The order of the low levels of LiH₂³⁺ (triangle with sides R and 3R/2 at 60°, R = 1.25 bohr)

Two electrons move in the continuum around fixed nuclei: H(1) is a distance R from H(2) and Li is 3R/2 from it, at an angle of 60°, where R = 1.25. In atomic units Ĥ = h₁ + h₂ + 1/r₁₂, with h = −∇²/2 − 1/r_H(1) − 1/r_H(2) − 3/r_Li. Energies omit the nuclear repulsion, 1/1.25 + 3/1.654 + 3/1.875 ≈ 4.214. The point group is Cs, with H(1) at (1.07, 0, 0), H(2) at (0.56, −1.14, 0) and Li at (−0.54, 0.38, 0). Levels are numbered 1¹A′, 2¹A′, … in each sector. How much of their order can be proved?

Bounds are rounded outwards (lower ones down, upper ones up). Gaps come from the printed numbers.

The states of h below −1.04 are counted by the eigenvalues above 1 of its Birman–Schwinger kernel. Expanding that in 1518 Sturmians, with a bound on the rest, shows that eigenvalue number 14 is at most 0.961, so there are only 13: 9×a′ + 4×a″. Gaussian orbitals |i⟩ approximate those, and 4×a′ + 2×a″ more allow for correlation. Bounds on their residuals prove h ≥ Σ eᵢ|i⟩⟨i| − 1.04(1 − P), where P projects on all 19. These are the main ones used below, with their radius about the centre of charge, their mean inverse distance from each kind of centre (which shows where they sit) and their e:

orbital | √⟨r²⟩ | ⟨1/r_H(1)⟩ | ⟨1/r_H(2)⟩ | ⟨1/r_Li⟩ | e
1a′ | 0.854 | 0.62 | 0.55 | 2.98 | −5.653
2a′ | 1.31 | 1.21 | 1.09 | 0.78 | −3.025
3a′ | 1.57 | 0.75 | 0.72 | 0.75 | −2.278
1a″ | 1.61 | 0.58 | 0.54 | 0.81 | −2.140
4a′ | 2.1 | 0.42 | 0.38 | 0.82 | −1.871

Without repulsion a configuration has its bare energy, the sum of its e. A state with an electron outside P is only known to lie above −5.653 − 1.04 = −6.693, a ceiling on every bound from these orbitals. Bazley's projection restores part of the repulsion: by Cauchy–Schwarz, 1/r₁₂ is at least the operator that is (Q r₁₂ Q)⁻¹ on a set Q of configurations and 0 elsewhere, so that replacement lowers every level. Here Q holds all 361 products, and the true Ĥ in the same space gives upper bounds (10 s). Each gap is relative to the level's distance below the one-electron ion at −5.651.

level | leading configuration (uncertified) | its bare energy | lower | upper | gap
1¹A′ | (1a′)² 96% | −5.653 − 5.653 = −11.306 | −9.760 | −9.589 | 4.3%
1³A′ | 1a′ 2a′ 98% | −5.653 − 3.025 = −8.678 | −8.067 | −8.045 | 0.92%
2¹A′ | 1a′ 2a′ 94% | −5.653 − 3.025 = −8.678 | −7.989 | −7.931 | 2.5%
2³A′ | 1a′ 3a′ 95% | −5.653 − 2.278 = −7.931 | −7.305 | −7.284 | 1.3%
3¹A′ | 1a′ 3a′ 91% | −5.653 − 2.278 = −7.931 | −7.267 | −7.235 | 2.0%
1³A″ | 1a′ 1a″ 94% | −5.653 − 2.140 = −7.793 | −7.138 | −7.119 | 1.3%
1¹A″ | 1a′ 1a″ 89% | −5.653 − 2.140 = −7.793 | −7.091 | −7.058 | 2.3%
3³A′ | 1a′ 4a′ 95% | −5.653 − 1.871 = −7.524 | −6.940 | −6.897 | 3.5%
4¹A′ | 1a′ 4a′ 88% | −5.653 − 1.871 = −7.524 | −6.888 | −6.800 | 7.7%

The same calculation puts every other level at −6.756 or above, so exactly 5·1 + 4·3 = 17 states lie lower, counting each level's spin and spatial degeneracy. The proved order is 1¹A′ < 1³A′ < 2¹A′ < 2³A′ < 3¹A′ < 1³A″ < 1¹A″ < 3³A′ < 4¹A′.

Separate Temple–Lehmann bounds with correlated Gaussians narrow 1¹A′ to [−9.6037246, −9.6037083], 1³A′ to [−8.048783, −8.048615], 2¹A′ to [−7.94153, −7.94085] and 1³A″ to [−7.123586, −7.123078].

Where one configuration makes up at least half of both a triplet and a singlet of the same symmetry, the best of these enclosures test Hund's rule. The means are those of the pure configuration in each spin:

configuration | levels | ⟨r₁₂⟩ | ⟨1/r₁₂⟩ | singlet − triplet | lower level
1a′ 2a′ | 1³A′, 2¹A′ | 1.75, 1.67 | 0.652, 0.782 | [0.107085, 0.107933] | triplet
1a′ 3a′ | 2³A′, 3¹A′ | 1.71, 1.63 | 0.689, 0.788 | [0.017, 0.070] | triplet
1a′ 1a″ | 1³A″, 1¹A″ | 1.65, 1.54 | 0.724, 0.844 | [0.032078, 0.065586] | triplet
1a′ 4a′ | 3³A′, 4¹A′ | 1.83, 1.77 | 0.653, 0.789 | [0.009, 0.140] | triplet